8 to 70 fermions held together by a linear potential

N identical fermions move in the three-dimensional continuum at zero total momentum, with H = Σpᵢ²/2m + Σv(rᵢⱼ) over all pairs and v(r) = r. Units are ħ = m = 1. They have two spin states. Bound the bottom E of the spectrum when these hold 4 + 4, 6 + 6 or 35 + 35 particles.

Bounds are rounded outwards (lower ones down, upper ones up), with each boson energy in the summary rounded up. Gaps come from the printed numbers.

Pairs. At zero total momentum H is the sum over pairs of ap² + v with a = 2/N (Hall–Post), so an even pair is above that operator's lowest even level, and an odd pair above its lowest odd one. Even pairs outnumber odd ones by at most Σ(column − row) over the Young diagram whose columns are the spin populations.
Stars. H is also half the sum, over each choice of a central particle, of the others moving independently around it in ap² + v with a = 1/(N − 1) (Lévy-Leblond). They must fill its levels by Pauli's rule. Let Fₙ be the sum of the lowest n states; labels such as 1p count the levels within a partial wave. A spin state with n particles then contributes [(N − n)Fₙ + nFₙ₋₁]/2.
Upper bounds come from determinants of oscillator orbitals, the lowest being exp(−r²/2s), filled in the order x, y, z, xx, xy, xz, yy, …. With Q quanta, their internal kinetic energy is (Q + (3/2)(N − 1))/2s, and their potential energy is a sum of Talmi integrals Iₖ, the means of v in the densities r²ᵏ exp(−r²/2s). As v is concave in r², any tangent α + λr² lies above it, and that solvable problem bounds E from the same side (envelope theory).

N = 4 + 4. At a = 1/4 the even and odd levels are at least 1.472 and 2.117. The diagram gives −8, so at least 18 of the 28 pairs are odd, and E ≥ 10 × 1.472 + 18 × 2.117 ≥ 52.82. At a = 1/7 the lowest states are at or above 1.222 (1s) and 1.757 (1p ×3), so E ≥ 4 F₄ + 4 F₃ = 4 × 6.493 + 4 × 4.736 ≥ 44.91. The determinant has Q = 6 and ⟨H⟩ = 8.25/s + (31/4)I₀ + (33/2)I₁ + (15/4)I₂. At s = 0.437, I₀, I₁, … ≈ 1.05490, 1.40653, 1.68784, so ⟨H⟩ ≈ 18.879 + 37.713 and E ≤ 56.60. The tangent at r = 1.4 has α ≈ 0.7000 and λ ≈ 0.3571, so E ≤ 28α + 16.5√(16λ) ≤ 59.05.

N = 6 + 6. At a = 1/6 the even and odd levels are at least 1.286 and 1.849. The diagram gives −24, so at least 45 of the 66 pairs are odd, and E ≥ 21 × 1.286 + 45 × 1.849 ≥ 110.2. At a = 1/11 the lowest states are at or above 1.051 (1s), 1.511 (1p ×3), 1.838 (2s) and 1.910 (1d ×5), so E ≥ 6 F₆ + 6 F₅ = 6 × 9.332 + 6 × 7.422 ≥ 100.5. The determinant has Q = 14 and ⟨H⟩ = 15.25/s + (897/64)I₀ + (609/16)I₁ − (33/32)I₂ + (189/16)I₃ + (201/64)I₄. At s = 0.353, I₀, I₁, … ≈ 0.9481, 1.264, 1.517, 1.734, 1.926, so ⟨H⟩ ≈ 43.2 + 86.4 and E ≤ 129.6. The tangent at r = 1.37 has α ≈ 0.6850 and λ ≈ 0.3650, so E ≤ 66α + 30.5√(24λ) ≤ 135.5.

N = 35 + 35. At a = 1/35 the even and odd levels are at least 0.714 and 1.027. The diagram gives −1155, so at least 1785 of the 2415 pairs are odd, and E ≥ 630 × 0.714 + 1785 × 1.027 ≥ 2283. At a = 1/69 the lowest states are at or above 0.570 (1s), 0.819 (1p ×3), 0.996 (2s), 1.035 (1d ×5), 1.190 (2p ×3), 1.231 (1f ×7), 1.345 (3s), 1.372 (2d ×5) and 1.412 (1g ×9), so E ≥ 35 F₃₅ + 35 F₃₄ = 35 × 42.298 + 35 × 40.886 ≥ 2911. The determinant has Q = 210 and ⟨H⟩ ≈ 156.75/s + 6808 √s. At s = 0.128, ⟨H⟩ ≈ 1225 + 2436 and E ≤ 3661. The tangent at r = 1.06 has α ≈ 0.5300 and λ ≈ 0.4717, so E ≤ 2415α + 313.5√(140λ) ≤ 3828.

Summary. The first bound puts every pair in the even level. The gap is between the best lower bound and the upper one, relative to the trial state's kinetic energy.
N | no Pauli rule | parity | stars | upper bound | gap
4 + 4 | 41.21 | 52.82 | 44.91 | 56.60 | 20% (parity)
6 + 6 | 84.8 | 110.2 | 100.5 | 129.6 | 45% (parity)
35 + 35 | 1724 | 2283 | 2911 | 3661 | 61% (stars)
Subtracting the energy of a Gaussian state of as many bosons proves that antisymmetry costs at least 52.82 − 41.36 = 11.46 for N = 8, 110.2 − 85.2 = 25.0 for N = 12 and 2911 − 1732 = 1179 for N = 70.